Seven s and d bosons between the U(5), O(6) and SU(3) limits: the lowest L = 6 level

In the interacting boson model of a nucleus, seven bosons occupy one s and five d states. With n_d the number of d bosons, d̃_m = (−1)^m d_(−m) and T_k = [d† × d̃] coupled to rank k,
H = −Q·Q − n_d², Q = d†s + s†d̃ − 0.6 (√7/2) T₂,
in units of the quadrupole strength. Bound E, the lowest energy with angular momentum L = 6.

After allowing for any numerical error, bounds are rounded outwards (lower ones down, upper ones up), and gaps come from the printed numbers. In the pair matrices, diagonal elements are rounded down, and the others away from zero.

Q = 0.4 Q′ + 0.6 Q″ mixes generators of O(6) and SU(3), so Q·Q = 0.4 Q′·Q′ + 0.6 Q″·Q″ − 0.42 T₂·T₂. In the labels σ of O(6) and τ of O(5), Q′·Q′ = σ(σ + 4) − τ(τ + 3), while Q″·Q″ = C/2 − 3L(L + 1)/8 with the SU(3) Casimir C = λ² + μ² + λμ + 3λ + 3μ, and T₂·T₂ = [4n_d(n_d + 5) − 4τ(τ + 3) + L(L + 1)]/14. So at L = 6, H = f − 0.4 σ(σ + 4) − 0.3 C, with f = 0.6 n_d − 0.88 n_d² + 0.28 τ(τ + 3) + 10.71, and E is at least the sum of the parts' minima. This L allows τ = 3, 4, 5, 6, 7 with n_d = τ, τ + 2, …, and f is least at n_d = 7, τ = 3. With σ ≤ 7 and C ≤ 14·17 (at λ = 14, μ = 0), E ≥ −23.17 − 30.8 − 71.4 ≥ −125.37. The first two parts both conserve τ, and together are tridiagonal in n_d, since σ(σ + 4) = 7·11 − P†P with P = d̃·d̃ − s². At τ = 7 the only element is (−39.41). Next, τ = 5 has no level below −36.80, τ = 3 none below −35.15 and τ = 6 none below −33.05, nor does the remaining τ. So E ≥ −39.41 − 71.4 ≥ −110.81.

H is also a sum over 21 pairs, once one-body terms are shared among 6 partners. On the pair states (s², d²) of spin 0, (sd, d²) of spin 2 and d² of spin 4, the pair Hamiltonian, rounded so that its lowest eigenvalues can only fall, is [−1.6667, −4.4722; −4.4722, −4.1367], [−3.2717, 2.245; 2.245, −2.6067] and −3.2367, with lowest eigenvalues ≥ −7.5413, −5.2087 and −3.2367. So E ≥ 21·(−7.5413) ≥ −158.37. Fixing ⟨L·L⟩ = 42 gives −114.34. That optimum is no state, since its unrounded moments give ⟨|d†s − s†d̃|²⟩ ≈ −36 and ⟨T₃·T₃⟩ ≈ −6.3.

Squares of one-body operators can't be negative, so they can be subtracted from H first, as can any multiple of L·L − 42, which vanishes in this sector. The best choice, rounded, is O₁†·O₁ + 0.217 (L·L − 42), with O₁ = −0.43 d†s + 0.52 s†d̃ + 0.02 (√7/2) T₂. The pair matrices become [−1.5409, −3.4722; −3.4722, −1.6245], [−3.7093, 2.2417; 2.2417, −1.3948] and −5.0635, with lowest eigenvalues ≥ −5.0552, −5.0749 and −5.0635. So E ≥ 21·(−5.0749) ≥ −106.58. Unrounded, the bound is −106.38. Reoptimized, it falls to −110.37 without the squares of rank 2, while any other one kind can be left out to these digits.

The lowest L = 6 states of the three symmetry limits, and diagonalization (31 states), give upper bounds. The relaxations' moments are uncertified.
source | bound on E | ⟨n_d⟩ | ⟨n_d²⟩ | ⟨Q·Q⟩
U(5) vibrator | ≤ −58.96 | 3.00 | 9.00 | 49.97
O(6) γ-soft rotor | ≤ −78.85 | 3.75 | 15.11 | 63.74
SU(3) rotor | ≤ −102.02 | 4.85 | 24.72 | 77.30
diagonalization | ≤ −102.73 | 5.18 | 28.13 | 74.61
with squares (40 ms) | ≥ −106.38 | 5.10 | 29.95 | 76.42
pairs and L·L (20 ms) | ≥ −114.34 | 5.05 | 35.36 | 78.97
So −106.38 ≤ E ≤ −102.73, with the lower bound from the unrounded squares, which aren't printed. Relative to the quadrupole energy 74.61, the gaps are 30% for the separate Casimirs, 11% for the tridiagonal bound, 16% for pairs with ⟨L·L⟩ fixed and 4.9% with squares. Those last two fix only the mean of L·L, and mixing 1/5 of the true L = 14 level into the L = 0 one meets that at the energy (1/5)·(−67.97) + (4/5)·(−113.29) ≈ −104.23, which no positivity condition could exclude.

Two lower bounds and the upper bound, for even L up to 8:
L | tridiagonal | with squares | E ≤
0 | −117.26 | −115.47 | −113.29
2 | −119.99 | −114.18 | −111.73
4 | −116.42 | −111.15 | −108.16
6 | −110.81 | −106.38 | −102.73
8 | −103.16 | −99.84 | −95.66
E(2) − E(0) lies between −0.89 and 3.74, so these bounds don't order the two.